Weighted clusters for the spin-1/2 ring-exchange model on a partly triangle-decorated trellis lattice, J = (1, 1, 1, 1), K = 1

Spins 1/2 sit on the infinite trellis lattice with an extra site joined to both ends of each bond of one kind. Its 2D cell has three sites (A1, A2, B), and A1(1,0) is A1 shifted by (1,0) cells. Each cell's seven bonds form four symmetry classes:
class 1, J₁ = 1: A1–A1(1,0), A2–A2(1,0) (original bonds, making chains)
class 2, J₂ = 1: A1–A2(0,−1), A1–A2(1,−1) (original bonds, making chains)
class 3, J₃ = 1: A1–A2 (original bonds, making dimers)
class 4, J₄ = 1: A1–B, A2–B (making three-site paths)
H = Σ J Sᵢ·Sⱼ + K Σ R counts each bond once, with K = 1 and ħ = 1. Each cell has a term R on the ring A1–A1(1,0)–A2(1,0)–A2. It is the cyclic permutation of the four spins plus its inverse. Bound the ground-state energy per site, e.

Bounds are rounded outwards (lower ones down, upper ones up). Unless stated otherwise, gaps and percentages come from the printed numbers.

Let c₁, c₂, c₃, c₄ be the means of ⟨S·S⟩ over each class and r that of ⟨R⟩ over the rings. Then e = (2/3)c₁ + (2/3)c₂ + (1/3)c₃ + (2/3)c₄ + (1/3)r. One bond has S·S = −3/4, 1/4 at total spin 0, 1, with levels −0.75, 0.25. R lies between −2 and 2. Term by term, e ≥ −(7/3) × 0.75 − (1/3) × 2 > −2.4167.

Any state bounds e from above. These repeat a unit along the given cell vectors, perhaps with commuting or disjoint gates on top, so that interval arithmetic can evaluate them on the infinite lattice.
optimized unit | repeated by | e ≤
six unentangled spins | (2,0) (1,−1) | −0.3726
one 12-site cluster | (3,−1) (1,1) | −0.7434
one 12-site cluster joined by two 4-site gates | (3,−1) (1,1) | −0.7579

For Anderson's cluster bound, spread one cell's total couplings, 2 for c₁, 2 for c₂, 1 for c₃, 2 for c₄ and 1 for r, over the matching terms in a cluster, to make an operator W. Averaged over its symmetry copies, ⟨W⟩ = 3e in the ground state, so e ≥ λ/3 for its lowest eigenvalue λ. The weights can be tuned, and other terms added with weights that cancel over equivalent places, since neither changes that average. These are five of 38 clusters tried with tuned weights, each the best trade-off of bound and simplicity in its size range, except IV, picked as a weaker contrast:
I, a triangle with five of its eight neighbours: A1, A2, B, A1(−1,0), A2(−1,0), A1(−1,1), A1(0,1), A2(1,0)
II, a triangle with seven of its eight neighbours: A1, A2, B, A1(−1,0), A2(−1,0), A1(−1,1), A1(0,1), A2(1,0), A1(1,0), A2(0,−1)
III, a triangle with eight of its ten neighbours and two further sites: A1, A1(−1,0), A2(0,−1), A2, A2(−1,0), B, B(−1,0), A2(1,−1), A2(−1,−1), A1(1,0), A1(−2,0), A2(1,0), A2(−2,0)
IV, B with its two neighbours and ten further sites: B, A1, A2, A1(1,0), A1(−1,0), A2(1,0), A2(−1,0), B(1,0), B(−1,0), A1(0,1), A2(0,−1), A1(−1,1), A2(1,−1)
V, a square with its twelve neighbours: A1, A2, A2(1,0), A1(1,0), B, B(1,0), A1(0,1), A2(1,−1), A2(0,−1), A1(1,1), A1(−1,1), A2(2,−1), A1(−1,0), A2(−1,0), A1(2,0), A2(2,0)

The table has certified lower bounds on e, with the number of free weights in brackets. The gap is from a row's best bound to the best trial state's energy, relative to 0.8412, that state's depth below the infinite-temperature energy 1/12.
cluster | sites | bonds by class | equal weights | tuned weights | added pair terms | added four-site terms | gap | seconds
I | 8 | 4+4+2+2 | −1.2855 | −1.1101 (8) | −1.0306 (16) | −0.9974 (79) | 28% | 0.4
II | 10 | 5+6+3+2 | −1.1284 | −0.9585 (13) | −0.9548 (32) | not run | 23% | 0.4
III | 13 | 8+6+4+4 | −1.0488 | −0.9097 (9) | −0.9041 (24) | not run | 17% | 2
IV | 13 | 6+8+3+6 | −1.0713 | −0.9342 (4) | −0.9334 (7) | not run | 21% | 0.8
V | 16 | 10+12+4+4 | −1.0654 | −0.8922 (6) | −0.8879 (15) | not run | 15% | 28
On V, tuned weights close 56% of the gap from −1.0654 and added pair terms 1.4%.

Number the sites of V from 1 to 16. Each row's terms share its weight evenly.
for | terms | equal weight | mean in a ground state of that W | tuned weight
c₁ | 1–4, 2–3 | 0.4 | −0.193 | 1.094
c₁ | 1–13, 2–14, 3–16, 4–15 | 0.8 | −0.198 | 0.734
c₁ | 7–10, 7–11, 8–9, 8–12 | 0.8 | −0.480 | 0.172
c₂ | 1–8, 2–7, 3–7, 4–8 | 2/3 | −0.027 | 1.11
c₂ | 1–9, 2–11, 3–10, 4–12 | 2/3 | −0.043 | 0.817
c₂ | 9–13, 10–16, 11–14, 12–15 | 2/3 | −0.110 | 0.073
c₃ | 1–2, 3–4 | 0.5 | 0.001 | 1.118
c₃ | 13–14, 15–16 | 0.5 | −0.490 | −0.118
c₄ | 1–5, 2–5, 3–6, 4–6 | 2 | −0.354 | 2
r | 1–4–3–2 | 1/3 | −0.963 | 0.486
r | 4–15–16–3, 13–1–2–14 | 2/3 | −1.774 | 0.514
Equal weights let r be −1.774 on 4–15–16–3 but −0.963 on the equivalent 1–4–3–2. Tuning gives these two terms the weights 0.26 and 0.49, and both means become −1.488 in a mixture of the tuned W's lowest states. For total Sᶻ = 0, 1, 2, 3, 4, W's lowest levels are −2.6763, −2.6763, −2.6762, −2.6762, −2.6762, and no other sector goes below the least of them. With these rounded weights, interval Cholesky factorization proves W ≥ −2.6764, so e ≥ −0.8922.

That optimum still tells apart operators that the lattice makes equivalent. Added terms equalize the sets (a) and (b) in turn, each the best of up to four tried, using two of the nine further free weights.
set | added terms | mean just before its turn | weight
(a) | S·S on 1–6, 2–6, 3–5, 4–5 | 0.026 | 0.23
(a) | S·S on 5–13, 5–14, 6–15, 6–16 | −0.063 | −0.23
(b) | S·S on 1–10, 2–12, 3–9, 4–11 | 0.039 | −0.04
(b) | S·S on 7–13, 7–15, 8–14, 8–16 | 0.078 | 0.04
The eleven earlier weights are now 0.93, 0.9, 0.17, 1.14, 0.79, 0.07, 0.97, 0.03, 2, 0.46, 0.54. With this rounding, W ≥ −2.6663, so e ≥ −0.8888, a gain of 0.0034. With unrounded weights, the two steps bring 92% and 8% of the gain. The table's −0.8879 comes from a separate certificate, with all 15 free weights tuned to seven decimals.

The best lower bound is the table's entry for V with added pair terms, whose certificate isn't printed. So −0.8879 ≤ e ≤ −0.7579, which is 0.3853 to 0.5153 below the unentangled state's −0.3726. Diagonalizing 18 sites with periods (2,1) (2,−2) gives an uncertified −0.8179.
uncertified mean | optimum of cluster V | best trial state | difference × coefficient in e
c₁ | −0.1856 | −0.1335 | 0.0347
c₂ | −0.0964 | −0.0535 | 0.0286
c₃ | −0.1643 | −0.2422 | −0.0260
c₄ | −0.2288 | −0.2074 | 0.0143
r | −1.4775 | −1.2427 | 0.0783
The last column adds up to 0.1299, which differs from cluster V's gap of 0.1300 owing to rounding.

Retuning cluster III, without added terms, at other values of K gives these bounds, beside some of its uncertified means:
K | e ≥ | r
0.25 | −0.5707 | −1.12
0.5 | −0.6744 | −1.33
0.75 | −0.7892 | −1.42
1.25 | −1.0348 | −1.52
1.5 | −1.1637 | −1.57
2 | −1.4311 | −1.64
Used as a trial state at another K, the original ground state has energy e + ((1/3)r)(K − 1), which can't be below that row's bound. Since e ≤ −0.7579, K = 0.25 gives r ≤ (−0.5707 + 0.7579)/(−0.25) ≤ −0.748.